Lower bounds from smaller clusters, for charges (+2, −1, −2, +1) of masses (∞, 10, 5, 1)

Four point charges move in continuous three-dimensional space, with H = Σ pᵢ²/2mᵢ + Σᵢ<ⱼ qᵢqⱼ/rᵢⱼ and ħ = 1. Particles 1 to 4 have charges +2, −1, −2, +1 and masses ∞, 10, 5, 1. E is the bottom of the spectrum. Labels such as 12 name groups of particles. Bound E by splitting H.

Bounds are rounded outwards (lower ones down, upper ones up). Gaps, and percentages of them, come from the printed numbers.

If H is split into pieces, E is at least the sum of their ground energies. An attraction −g/r with kinetic energy νk²/2, where the momentum k is conjugate to the separation, has the ground energy −g²/(2ν). An isolated pair has ν = 1/mᵢ + 1/mⱼ:
attracting pairs | g | ν | energy alone
12 | 2 | 0.1 | −20
13 | 4 | 0.2 | −40
24 | 1 | 1.1 | −5/11
34 | 2 | 1.2 | −5/3

Drop the repulsions (14, 23) and divide each particle's kinetic energy equally among its attractions. Rounded down, the pairs get ν₁₂ = 0.05; ν₁₃ = 0.1; ν₂₄ = 0.55; ν₃₄ = 0.6, so E ≥ −½[4/0.05 + 16/0.1 + 1/0.55 + 4/0.6] ≥ −124.25. Better, particle 2 gives all to 12; 3 gives all to 13; 4 gives 0.33 to 24 and 0.67 to 34. Then ν₁₂ = 0.1; ν₁₃ = 0.2; ν₂₄ = 0.33; ν₃₄ = 0.67, and E ≥ −½[4/0.1 + 16/0.2 + 1/0.33 + 4/0.67] ≥ −64.51. Letting each k mix in the other particles' momenta was found to gain under 2%.

A triple can also keep part of a repulsion. Each takes a positive part of the kinetic form, which fixes its three ν (rounded here, with their shares of the isolated values; the rest of each is spent in triples that lack that pair). Its energy is at least inf (hφ)/φ for its Hamiltonian h and any φ > 0 (Barta). Here log φ is a polynomial of 255 terms in compactified distances, and Bernstein expansions verify the infimum. With optimized shares:
123: potential −1.96/r₁₂ − 3.36/r₁₃ + 2/r₂₃, with ν₁₂ = 0.09519 (95%), ν₁₃ = 0.16643 (83%), ν₂₃ = 0.25543 (85%). Its pair 13 alone would have −33.92, and the triple is above −34.163.
124: potential −0.04/r₁₂ − 1/r₂₄ + 0.14/r₁₄, with ν₁₂ = 0.004541 (4.5%), ν₂₄ = 0.800373 (73%), ν₁₄ = 0.773051 (77%). Its pair 24 alone would have −0.625, and the triple is above −0.678.
134: potential −0.64/r₁₃ − 2/r₃₄ + 1.86/r₁₄, with ν₁₃ = 0.03356 (17%), ν₃₄ = 0.32510 (27%), ν₁₄ = 0.21877 (22%). Its pair 34 alone would have −6.152, and the triple is above −6.252.
No attraction goes to 234. So E ≥ −34.163 − 0.678 − 6.252 ≥ −41.10.

From above, 200 correlated Gaussians give E ≤ −40.67, in ball arithmetic. Relative to that energy:
pieces | E ≥ | gap | seconds
pairs, equal shares | −124.25 | 206% | –
pairs, tuned shares | −64.51 | 59% | –
triples | −41.10 | 1.1% | 51
Thus −41.10 ≤ E ≤ −40.67, from the row for triples. Triples close 98% of the gap that pairs leave.

The rest is uncertified. The triples' own trial energies add up to −40.83, so up to about 63% of their gap comes from bounding them, and the rest from the splitting. With the repulsions dropped, the best triples would give about −64.2. In the Gaussian state the repulsion is 1.85 (14) and 10.9 (23), or 53% of the pairs' gap of 23.84. Each triple's mean in that state exceeds its bound. The last column is the loss, relative to |E|, of the best splitting without that triple and its copies.
triple | mean | excess, over all copies | loss without it
123 | −34.018 | 0.145 | 47%
124 | −0.592 | 0.086 | under 0.5%
134 | −6.069 | 0.183 | 6.8%

The relaxations' optimal ⟨1/r⟩, beside the Gaussian state's:
pairs | coupling | triples' optimum | Gaussians
12 | −2 | 8.1 | 7.77
13 | −4 | 19 | 18.9
14 | +2 | 0.82 | 0.924
23 | +2 | 5.5 | 5.45
24 | −1 | 1.1 | 0.939
34 | −2 | 0.91 | 0.924